Frustration among ten commuting Pauli strings on four qubits

Each site has a spin ½ with Pauli matrices X, Y, Z, and a string is a product of these. Using the relations among its commuting terms, find the lowest eigenvalue E₀ of
  (a) H = −5Z₁Y₄ − 4Y₂X₃ − 2Z₁Z₂Y₃ − 2Z₁X₂Z₃ − 2X₁Y₂X₄ − 4Y₁Y₂Z₄ − 5Y₁X₃Z₄ − 4X₂Z₃Y₄ − 5Z₂Y₃Y₄ + 3Y₁Z₂Z₃X₄
  (b) H = −4Z₁Z₄ − 5Y₂Y₃ − 4Z₁Z₂Z₃ − 5Z₁X₂X₃ − 4X₁Y₂Y₄ − 3Y₁Y₃X₄ + 4X₁Y₃Y₄ − 2Z₂Z₃Z₄ + 4X₂X₃Z₄ + 4Y₁Z₂X₃Y₄
  (c) H = X₁Z₄ − 2Y₂Y₃ − X₁Z₂X₃ − Z₁Y₂Y₄ − Y₁Y₂X₄ + Z₁Y₃Y₄ − Y₁Y₃X₄ + Z₂X₃Z₄ − 2X₂Z₃Z₄ − 2Z₁Z₂Z₃X₄
  (d) H = Z₁Z₄ − X₂Y₃ − 2Z₁Z₂Z₃ − 2Z₁Y₂X₃ − X₁X₂Y₄ + 2Y₁X₂X₄ + Y₁Y₃X₄ + 2X₁Y₃Y₄ + 2Y₂X₃Z₄ − Z₁X₂Y₃Z₄

(a) Give each string the sign that H favours: g₁ = Z₁Y₄, g₂ = Y₂X₃, g₃ = Z₁Z₂Y₃, g₄ = Z₁X₂Z₃, g₅ = X₁Y₂X₄, g₆ = Y₁Y₂Z₄, g₇ = Y₁X₃Z₄, g₈ = X₂Z₃Y₄, g₉ = Z₂Y₃Y₄, g₁₀ = −Y₁Z₂Z₃X₄. With the projectors uₖ = (1 − gₖ)/2,
  H = −36 + 10u₁ + 8u₂ + 4u₃ + 4u₄ + 4u₅ + 8u₆ + 10u₇ + 8u₈ + 10u₉ + 6u₁₀.

Where a product is −1, at least one factor is −1. Among the frustrated products are
  g₂g₃g₄ = (−Z₁X₂Z₃)(Z₁X₂Z₃) = −1, so u₂ + u₃ + u₄ ≥ 1
  g₂g₈g₉ = (−Z₂Y₃Y₄)(Z₂Y₃Y₄) = −1, so u₂ + u₈ + u₉ ≥ 1
  g₇g₉g₁₀ = (Y₁Z₂Z₃X₄)(−Y₁Z₂Z₃X₄) = −1, so u₇ + u₉ + u₁₀ ≥ 1
With weights 4, 4 and 6 they add up to 8u₂ + 4u₃ + 4u₄ + 6u₇ + 4u₈ + 10u₉ + 6u₁₀ ≥ 14. No coefficient exceeds H's, so E₀ ≥ −36 + 14 = −22.

The strings g₁, g₂, g₃ and g₅ are independent, so some state has g₁ = g₂ = g₅ = 1, g₃ = −1. In it
  g₄ = −g₂g₃ = 1
  g₆ = g₁g₅ = 1
  g₇ = g₁g₂g₅ = 1
  g₈ = −g₁g₂g₃ = 1
  g₉ = g₁g₃ = −1
  g₁₀ = −g₂g₃g₅ = 1
It pays for g₃ and g₉, and has energy −36 + 4 + 10 = −22. The bounds meet, so E₀ = −22.

(b) Let g₁ = Z₁Z₄, g₂ = Y₂Y₃, g₃ = Z₁Z₂Z₃, g₄ = Z₁X₂X₃, g₅ = X₁Y₂Y₄, g₆ = Y₁Y₃X₄, g₇ = −X₁Y₃Y₄, g₈ = Z₂Z₃Z₄, g₉ = −X₂X₃Z₄, g₁₀ = −Y₁Z₂X₃Y₄. Then
  H = −39 + 8u₁ + 10u₂ + 8u₃ + 10u₄ + 8u₅ + 6u₆ + 8u₇ + 4u₈ + 8u₉ + 8u₁₀.

Among the frustrated products are
  g₁g₄g₉ = (X₂X₃Z₄)(−X₂X₃Z₄) = −1, so u₁ + u₄ + u₉ ≥ 1
  g₂g₃g₄ = (−Z₁X₂X₃)(Z₁X₂X₃) = −1, so u₂ + u₃ + u₄ ≥ 1
  g₂g₅g₇ = (X₁Y₃Y₄)(−X₁Y₃Y₄) = −1, so u₂ + u₅ + u₇ ≥ 1
  g₆g₈g₁₀ = (Y₁Z₂X₃Y₄)(−Y₁Z₂X₃Y₄) = −1, so u₆ + u₈ + u₁₀ ≥ 1
With weights 8, 2, 8 and 4 they add up to 8u₁ + 10u₂ + 2u₃ + 10u₄ + 8u₅ + 4u₆ + 8u₇ + 4u₈ + 8u₉ + 4u₁₀ ≥ 22, so E₀ ≥ −39 + 22 = −17.

The strings g₁, g₂, g₃ and g₅ are independent, so some state has g₁ = g₂ = −1, g₃ = g₅ = 1. In it
  g₄ = −g₂g₃ = 1
  g₆ = g₁g₂g₅ = 1
  g₇ = −g₂g₅ = 1
  g₈ = g₁g₃ = −1
  g₉ = g₁g₂g₃ = 1
  g₁₀ = −g₂g₃g₅ = 1
It pays for g₁, g₂ and g₈, and has energy −39 + 8 + 10 + 4 = −17. The bounds meet, so E₀ = −17.

(c) Let g₁ = −X₁Z₄, g₂ = Y₂Y₃, g₃ = X₁Z₂X₃, g₄ = Z₁Y₂Y₄, g₅ = Y₁Y₂X₄, g₆ = −Z₁Y₃Y₄, g₇ = Y₁Y₃X₄, g₈ = −Z₂X₃Z₄, g₉ = X₂Z₃Z₄, g₁₀ = Z₁Z₂Z₃X₄. Then
  H = −13 + 2u₁ + 4u₂ + 2u₃ + 2u₄ + 2u₅ + 2u₆ + 2u₇ + 2u₈ + 4u₉ + 4u₁₀.

Among the frustrated products are
  g₂g₄g₆ = (Z₁Y₃Y₄)(−Z₁Y₃Y₄) = −1, so u₂ + u₄ + u₆ ≥ 1
  g₂g₈g₉ = (−X₂Z₃Z₄)(X₂Z₃Z₄) = −1, so u₂ + u₈ + u₉ ≥ 1
  g₃g₇g₁₀ = (−Z₁Z₂Z₃X₄)(Z₁Z₂Z₃X₄) = −1, so u₃ + u₇ + u₁₀ ≥ 1
With weights 2, 2 and 2 they add up to 4u₂ + 2u₃ + 2u₄ + 2u₆ + 2u₇ + 2u₈ + 2u₉ + 2u₁₀ ≥ 6, so E₀ ≥ −13 + 6 = −7.

The strings g₁, g₂, g₃ and g₄ are independent, so some state has g₁ = g₂ = g₄ = 1, g₃ = −1. In it
  g₅ = g₁g₄ = 1
  g₆ = −g₂g₄ = −1
  g₇ = g₁g₂g₄ = 1
  g₈ = g₁g₃ = −1
  g₉ = −g₁g₂g₃ = 1
  g₁₀ = −g₁g₂g₃g₄ = 1
It pays for g₃, g₆ and g₈, and has energy −13 + 2 + 2 + 2 = −7. The bounds meet, so E₀ = −7.

(d) Let g₁ = −Z₁Z₄, g₂ = X₂Y₃, g₃ = Z₁Z₂Z₃, g₄ = Z₁Y₂X₃, g₅ = X₁X₂Y₄, g₆ = −Y₁X₂X₄, g₇ = −Y₁Y₃X₄, g₈ = −X₁Y₃Y₄, g₉ = −Y₂X₃Z₄, g₁₀ = Z₁X₂Y₃Z₄. Then
  H = −15 + 2u₁ + 2u₂ + 4u₃ + 4u₄ + 2u₅ + 4u₆ + 2u₇ + 4u₈ + 4u₉ + 2u₁₀.

Among the frustrated products are
  g₁g₇g₈ = (X₁Y₃Y₄)(−X₁Y₃Y₄) = −1, so u₁ + u₇ + u₈ ≥ 1
  g₂g₅g₈ = (X₁Y₃Y₄)(−X₁Y₃Y₄) = −1, so u₂ + u₅ + u₈ ≥ 1
  g₃g₉g₁₀ = (−Z₁X₂Y₃Z₄)(Z₁X₂Y₃Z₄) = −1, so u₃ + u₉ + u₁₀ ≥ 1
With weights 2, 2 and 2 they add up to 2u₁ + 2u₂ + 2u₃ + 2u₅ + 2u₇ + 4u₈ + 2u₉ + 2u₁₀ ≥ 6, so E₀ ≥ −15 + 6 = −9.

The strings g₁, g₂, g₃ and g₅ are independent, so some state has g₁ = g₂ = g₃ = g₅ = 1. In it
  g₄ = g₂g₃ = 1
  g₆ = g₁g₅ = 1
  g₇ = g₁g₂g₅ = 1
  g₈ = −g₂g₅ = −1
  g₉ = g₁g₂g₃ = 1
  g₁₀ = −g₁g₂ = −1
It pays for g₈ and g₁₀, and has energy −15 + 4 + 2 = −9. The bounds meet, so E₀ = −9.